Periodic minorants for the fluxonium potential 0.25φ² + 4 cos φ + 2 cos 2φ

A Josephson junction shunted by an inductor, at half a flux quantum, has H = 4n² + V in units of its charging energy, with V = 0.25φ² + 4 cos φ + 2 cos 2φ. Here n = −i d/dφ, and φ runs over the whole line. Bound the two lowest levels, E₀ and E₁.

Bounds, including those on π² and E₁ − E₀, are rounded outwards (lower ones down, upper ones up). Gaps come from the printed numbers.

Replacing the cosines by −6 leaves an oscillator of frequency 2, so E₀ ≥ −5.00 and E₁ ≥ −3.00. To do better, take a whole number M, put z = cos(φ/M), and keep the first J of the positive terms in φ² = M²[2(1 − z) + (1/3)(1 − z)² + (4/45)(1 − z)³ + …], for |φ| ≤ πM. Neumann cuts at ±πM only lower the levels, so in each parity the lesser of the inner level and the least V outside is a lower bound. With M = 3, V > 16.05 outside, as π² > 9.8, and J = 1 gives V ≥ 64z⁶ − 96z⁴ + 16z³ + 36z² − 16.5z + 2.5 inside. The inner problem's lowest even and odd states ψ have the sign of a factor G, so μₜ = ∫zᵗGψ dφ are moments of a positive measure (Handy and Bessis). Write (H − E)Gh(z) = GR, with primes for d/dz. Then ∫GRψ dφ = 0 is their recursion.
For E₀, with G = 1 and μ₀ = 1:
  R = ((4/9)z² − 4/9)h″ + (4/9)zh′ + (64z⁶ − 96z⁴ + 16z³ + 36z² − 16.5z + 2.5 − E)h
  64μₜ₊₆ − 96μₜ₊₄ + 16μₜ₊₃ + 36μₜ₊₂ − 16.5μₜ₊₁ + [(1/18)(8t² + 45) − E]μₜ − (4/9)t(t − 1)μₜ₋₂ = 0
  μ₆ = (−5 + 2E + 33μ₁ − 72μ₂ − 32μ₃ + 192μ₄)/128
  μ₇ = (−53μ₁ + 18Eμ₁ + 297μ₂ − 648μ₃ − 288μ₄ + 1728μ₅)/1152
  μ₈ = (−103 + 54E + 891μ₁ − 2098μ₂ + 36Eμ₂ − 270μ₃ + 3888μ₄ − 576μ₅)/2304
At E = 0,
  h = −z⁶ − 10z⁵ + 10z⁴ − 2z³ + 0.8z² + 2.1z + 1.47
  h′ = −6z⁵ − 50z⁴ + 40z³ − 6z² + 1.6z + 2.1
  h″ = −30z⁴ − 200z³ + 120z² − 12z + 1.6
  R = −64z¹² − 640z¹¹ + 736z¹⁰ + 816z⁹ − 1104.8z⁸ + 142.9z⁷ + 491.78z⁶ − (25286/45)z⁵ + (14338/225)z⁴ + (36407/225)z³ − (28477/900)z² − (7643/600)z + 1067/360
R is positive for −1 < z < 1, with minimum 0.049 at z ≈ 0.798. As h > 0 too, the local energy E + R/h exceeds E, and E₀ > 0 (Barta).
For E₁, with G = sin(φ/6) and μ₀ = 1:
  R = ((4/9)z² − 4/9)h″ + ((8/9)z + 4/9)h′ + (64z⁶ − 96z⁴ + 16z³ + 36z² − 16.5z + 47/18 − E)h
  64μₜ₊₆ − 96μₜ₊₄ + 16μₜ₊₃ + 36μₜ₊₂ − 16.5μₜ₊₁ + [(1/18)(8t² + 8t + 47) − E]μₜ + (4/9)tμₜ₋₁ − (4/9)t(t − 1)μₜ₋₂ = 0
  μ₆ = (−47 + 18E + 297μ₁ − 648μ₂ − 288μ₃ + 1728μ₄)/1152
  μ₇ = (−8 − 63μ₁ + 18Eμ₁ + 297μ₂ − 648μ₃ − 288μ₄ + 1728μ₅)/1152
  μ₈ = (−109 + 54E + 859μ₁ − 2134μ₂ + 36Eμ₂ − 270μ₃ + 3888μ₄ − 576μ₅)/2304
At E = 0.2,
  h = −z⁶ + 1.3z⁴ − 0.3z³ + 0.2z² + 0.3z + 0.16
  h′ = −6z⁵ + 5.2z³ − 0.9z² + 0.4z + 0.3
  h″ = −30z⁴ + 15.6z² − 1.8z + 0.4
  R = −64z¹² + 179.2z¹⁰ − 35.2z⁹ − 148z⁸ + 85.3z⁷ + (5383/450)z⁶ − (3631/60)z⁵ + (2221/75)z⁴ + (9043/900)z³ − (4957/900)z² − (121/180)z + 128/375
R is positive for −1 < z < 1, with minimum 0.025 at z ≈ 0.312. Also h > 0, so E₁ > 0.2.

The table has the best bounds found for other M and J too, each with an exactly checked h. Diagonalization guides the choice of M, E and the highest moment, and the times leave out the lower orders run first. The gap is from E₀'s lower bound to its best upper bound, which is given below, relative to E₁ − E₀ ≈ 0.324.

M | J | highest moment in either parity | E₀ ≥ | E₁ ≥ | gap | seconds
3 | 1 | 24 | 0.58 | 0.87 | 0.45 | 0.6
3 | 2 | 24 | 0.703 | 1.020 | 0.072 | 0.6
4 | 1 | 32 | 0.649 | 0.953 | 0.24 | 1
4 | 3 | 40 | 0.7251 | 1.0490 | 0.0035 | 3
5 | 4 | 48 | 0.726204 | 1.050558 | 1.2×10⁻⁴ | 5
6 | 8 | 56 | 0.72624303 | 1.05061272 | 2.4×10⁻⁶ | 10

For M = 4 and J = 3 the potential is (11520z⁸ − 23040z⁶ + 15840z⁴ − 16z³ − 4212z² − 528z + 706)/45. Moments up to z⁸, z¹², z¹⁶, z²⁰, z²⁴, z³² and z⁴⁰ give E₀ ≥ −2.0, −0.9, 0.28, 0.674, 0.711, 0.7249 and 0.7251.

From above, a Gaussian of variance v, and φ times it, have the energies
  1/v + 0.25v + 4 exp(−0.5v) + 2 exp(−2v)
  3/v + 0.75v + 4(1 − v) exp(−0.5v) + 2(1 − 4v) exp(−2v)

oscillator states of each parity | v | E₀ ≤ | E₁ ≤
1 | 4 | 1.80 | 2.12
4 | 1.4 | 0.7347 | 1.071
12 | 1 | 0.7262455 | 1.05061332
45 | 0.8 | 0.72624382 | 1.05061303

So the best bounds put the transition energy E₁ − E₀ in [0.3243689, 0.3243700].